A lower bound from overlapping impurity models for a 12-site piece of the triangular lattice in the Hubbard model

The sites, with one orbital each, lie on a triangular grid:

 1   2       3
   4   5   6   7
         8       9
      10  11  12

The 17 nearest-neighbour bonds are 1–2, 4–5–6–7, 10–11–12, 1–4, 2–4, 2–5, 3–6, 3–7, 5–8, 6–8, 7–9, 8–10, 8–11 and 9–12. The Hamiltonian is H = −t Σ hᵢⱼ + Σ εᵢnᵢ + U Σ nᵢ↑nᵢ↓, where hᵢⱼ = Σσ (c†ᵢσ cⱼσ + h.c.) hops along a bond. Here t = −1 and U = 4, so energies are in units of |t|. The site energy εᵢ is 3 on sites 7 and 11, and 0 elsewhere.

We bound E₀, the lowest energy of this finite lattice model with 11 electrons, by writing H as small impurity models plus free electrons.

Bounds are rounded outwards (lower ones down, upper ones up). Gaps and their percentages come from the printed numbers.

The one-electron levels are −1.919, −1.663, −1.279, −1, −0.805, −0.265, 0.123, 0.568, 1.505, 2.722, 3.819 and 4.196, so 11 free electrons leave an open shell, with one in the orbital at −0.265. The best determinant found gives −3.865 and a Lanczos vector of spin 1/2 over 731,808 determinants gives E₀ ≤ −5.073. The difference, 1.208, serves as the correlation energy.

Let P be the spin-summed density matrix of free electrons at a temperature τ. For τ = 2, the best of seven tried for single sites, the chemical potential is −0.01 and the occupations, each rounded from its full value, are 1.45, 1.39, 1.31, 1.24, 1.20, 1.06, 0.97, 0.86, 0.64, 0.41, 0.26 and 0.22. In P, site i is tied to just one other orbital, its bath fᵢ ∝ Σ Pᵢⱼcⱼ over j ≠ i. Since 4n↑n↓ = 2(n − 1)² + 2(n − 1), we take from H, for each site, the two-orbital piece 2(nᵢ − 1)² − vΣσ(c†ᵢσfᵢσ + h.c.) + a(nᵢ − 1) + b(Σσ f†ᵢσfᵢσ − 1), with fᵢ normalized. What remains has no interaction, and the lowest energies of all the parts add up to a lower bound, although the fᵢ overlap. A piece's lowest energy is taken over all electron numbers. Below, fᵢ is row i of 100P, rounded and without its smallest entries, for the first of the equivalent sites; v, a and b are tuned; and the slack is the piece's mean in the symmetry-averaged trial state less its bound.

sites | fᵢ ∝ | v | a | b | energy ≥ | slack
1 | −23c₂ − 23c₄ | 0.47 | 0.16 | 0.27 | −0.3732 | 0.125
2, 4 | −23c₁ − 23c₄ − 22c₅ | 0.63 | 0.02 | 0.47 | −0.6235 | 0.178
3, 10 | −22c₆ − 19c₇ | 0.63 | 0.3 | 0.43 | −0.6099 | 0.118
5 | −22c₂ − 22c₄ − 22c₆ − 22c₈ + 2c₇ + 2c₁₁ | 0.71 | 0.23 | 0.54 | −0.7443 | 0.176
6, 8 | −22c₃ − 22c₅ − 22c₈ − 18c₇ + 2c₁₁ | 0.59 | −0.09 | 0.35 | −0.5604 | 0.186
7, 11 | −20c₉ − 19c₃ − 18c₆ + 2c₅ + 2c₈ | 0.73 | 2.92 | 0.36 | −1.4219 | 0.066
9, 12 | −24c₁₂ − 20c₇ | 0.53 | 0.29 | 0.33 | −0.4595 | 0.110

The 12 pieces add up to at least −8.4679. H's one-body matrix less theirs has eigenvalues e = −1.224, −1.119, −0.836, −0.674, −0.449, −0.443, −0.379, −0.350, −0.290, −0.229, −0.096 and 0.130, and the remainder is Σ e(n − 1) over those orbitals, plus Σεᵢ + (U/2)(11 − 12) = 4. With 11 electrons Σ e(n − 1) is at least −3.088, so E₀ ≥ 4 − 3.088 − 8.4679 = −7.5559. The 12 pieces' slacks add up to 1.617, which is 65% of the 2.4829 between this and the upper bound.

With P unrounded, τ sets how far the baths reach. A piece can also be a bond with its baths (orthogonalized to it and each other), any one-body terms and tuned shares of U. Each bound is found and verified in about 0.2 s for sites and 1.0 s for bonds, and gaps are shares of the correlation energy.

τ | neighbours' share of Σ Pᵢⱼ², i ≠ j | E₀ ≥ from 12 sites | gap | E₀ ≥ from 17 bonds | gap
0.1 | 85% | −8.512 | 285% | −6.560 | 123%
0.2 | 87% | −8.397 | 275% | −6.439 | 113%
0.3 | 90% | −8.202 | 259% | −6.333 | 104%
0.5 | 94% | −7.892 | 233% | −6.184 | 92%
0.7 | 96% | −7.596 | 209% | −6.130 | 88%
1 | 98% | −7.357 | 189% | −6.112 | 86%
2 | 99.6% | −7.238 | 179% | −6.094 | 85%

At τ = 2, the 25 connected triples with their baths (up to six orbitals, 42 s) give E₀ ≥ −5.575, a gap of 42%. Without baths, the bounds and gaps are −12.346 (602%) for sites, −10.564 (455%) for bonds, −7.343 (188%) for triples and −6.296 (101%) for connected sets of four. At best, −5.575 ≤ E₀ ≤ −5.073. At other U, the best of those temperatures give:

U | best determinant | E₀ ≤ | τ | E₀ ≥ from sites | gap | τ | E₀ ≥ from bonds | gap
0.5 | −12.1481 | −12.1895 | 0.1 | −12.4511 | 632% | 0.1 | −12.2626 | 177%
1 | −10.710 | −10.876 | 0.1 | −11.373 | 299% | 0.1 | −11.079 | 122%
2 | −7.974 | −8.551 | 0.7 | −9.693 | 198% | 0.7 | −9.033 | 84%
8 | −0.575 | −1.815 | 2 | −4.974 | 255% | 2 | −3.282 | 118%